A correlation in the Ising ferromagnet on the edge-decorated honeycomb lattice

The infinite edge-decorated honeycomb lattice has sites A to E in each cell (x,y). The bonds are A–B, A–C, A–E(0,−1), B–D(−1,0), C–D, D–E and their translates, where a bare letter means cell 0. Each site has a spin + or −, and δᵢⱼ is 1 for equal spins and 0 otherwise. The Boltzmann weight has a factor (5/3)^δᵢⱼ for each bond. Up to a shift of the energy's zero, that is H = −ΣJσᵢσⱼ with βJ = 0.255. Bound ⟨δᵢⱼ⟩ on sites A and B, averaged over the lattice's symmetries, in any periodic Gibbs state.

Bounds are rounded outwards (lower ones down, upper ones up), and the gaps between them come from the printed numbers.

Averaging over lattice symmetries and reversing all spins keeps a state Gibbs. In a Gibbs state any finite set of free sites has Boltzmann probabilities given its boundary (the Dobrushin–Lanford–Ruelle equations), but the boundary's distribution is unknown. So any quantity's average lies between its least and greatest conditional mean, and terms that average to zero by symmetry may be added to it first. The tables give these conditional means, with one boundary state for each distinct row of means, and in each ⟨X⟩ is the wanted average.

Let site 0 = B be free, with the boundary 1 = A, 2 = D(−1,0). Take X = (δ₀₁ + δ₀₂)/2.
boundary | odds +:− | X
++ | 25:9 | 25/34
+− | 1:1 | 1/2
X is least at +−, so ⟨X⟩ ≥ 1/2. X is greatest at ++, so ⟨X⟩ ≤ 25/34.

Let site 0 = A be free, with the boundary 1 = B, 2 = C, 3 = E(0,−1). Take X = (δ₀₁ + δ₀₂ + δ₀₃)/3.
boundary | odds +:− | X
+++ | 125:27 | 125/152
++− | 5:3 | 13/24
X is least at ++−, so ⟨X⟩ ≥ 13/24. X is greatest at +++, so ⟨X⟩ ≤ 125/152.

Let sites 0 = A and 1 = B be free, with the boundary 2 = C, 3 = E(0,−1), 4 = D(−1,0). Take X = δ₀₁ and Y = (δ₀₂ + δ₀₃)/2. By symmetry ⟨X⟩ = ⟨Y⟩.
boundary | odds ++:+−:−+:−− | X | Y | X − (3/14)(X − Y) | X + (5/19)(X − Y)
+++ | 125:45:27:27 | 19/28 | 85/112 | 0.696 | 0.657
++− | 125:125:27:75 | 25/44 | 125/176 | 0.599 | 0.531
+−+ | 25:9:15:15 | 5/8 | 1/2 | 67/112 | 25/38
X − (3/14)(X − Y) is least at +−+, so ⟨X⟩ ≥ 67/112. X + (5/19)(X − Y) is greatest at +−+, so ⟨X⟩ ≤ 25/38.

Let sites 0 = A, 1 = B and 2 = C be free, with the boundary 3 = E(0,−1), 4 = D(−1,0), 5 = D. Take X = (δ₀₁ + δ₀₂)/2 and Y = δ₀₃. By symmetry ⟨X⟩ = ⟨Y⟩.
boundary | X | Y | X + (1/3)(X − Y) | X + (39/40)(X − Y)
+++ | 35/53 | 289/424 | 0.653 | 0.6397
++− | 21/34 | 5/8 | 0.615 | 0.610
+−− | 50/83 | 375/664 | 1225/1992 | 0.639
X + (1/3)(X − Y) is least at +−−, so ⟨X⟩ ≥ 1225/1992. X + (39/40)(X − Y) is greatest at +++, so ⟨X⟩ ≤ 0.6397.

Using every such identity gives a linear program for the boundary states' probabilities. Each row below adds one set of free sites, which replaces any that it contains. Gaps are relative to |⟨δᵢⱼ⟩ − 1/2|, the distance from random states, which is 0.125 at the last row's midpoint.
region added | unknowns | ⟨δᵢⱼ⟩ ≥ | ⟨δᵢⱼ⟩ ≤ | gap | time
each single site | 4 | 0.541 | 0.736 | 156% | 0.01 s
A, B | 3 | 0.598 | 0.658 | 48% | <0.01 s
A, B, C | 3 | 0.615 | 0.640 | 20% | <0.01 s
D(−1,0), A, B | 8 | 0.615 | 0.640 | 20% | 0.01 s
E(0,−1), A, B, C | 7 | 0.620 | 0.640 | 16% | 0.01 s
C(−1,0), D(−1,0), A, B, C | 8 | 0.6215 | 0.6286 | 5.7% | 0.02 s
C(−1,0), D(−1,0), E(−1,0), A, B, C | 8 | 0.6241 | 0.6260 | 1.5% | 0.03 s
E(0,−1), C(−1,0), D(−1,0), E(−1,0), A, B, C | 5 | 0.6241 | 0.6260 | 1.5% | <0.01 s
E(1,−2), C(0,−1), D(0,−1), E(0,−1), A(1,−1), B(1,−1), A, B | 15 | 0.6241 | 0.6260 | 1.5% | 0.06 s
E(0,−1), E(1,−1), A, B, C, D, A(1,0), B(1,0), C(1,0) | 25 | 0.62489 | 0.62512 | 0.18% | 0.2 s

In row 10, the range is [0.6214, 0.6288] from one region and its own symmetries alone, the same with identities between single sites and [0.6248, 0.6252] with those between pairs. The largest shifts, in total variation, that each neighbour alone can cause in a site's distribution sum to as much as 3×1/4 = 0.750, so Dobrushin's criterion proves the Gibbs state unique. With the weight (5/3)^(δᵢⱼ) changed to w^(δᵢⱼ), row 10 gives [0.5454, 0.5455] at w = 6/5, [0.5714, 0.5715] at w = 4/3, [0.7108, 0.7188] at w = 5/2 and [0.7791, 0.8348] at w = 4.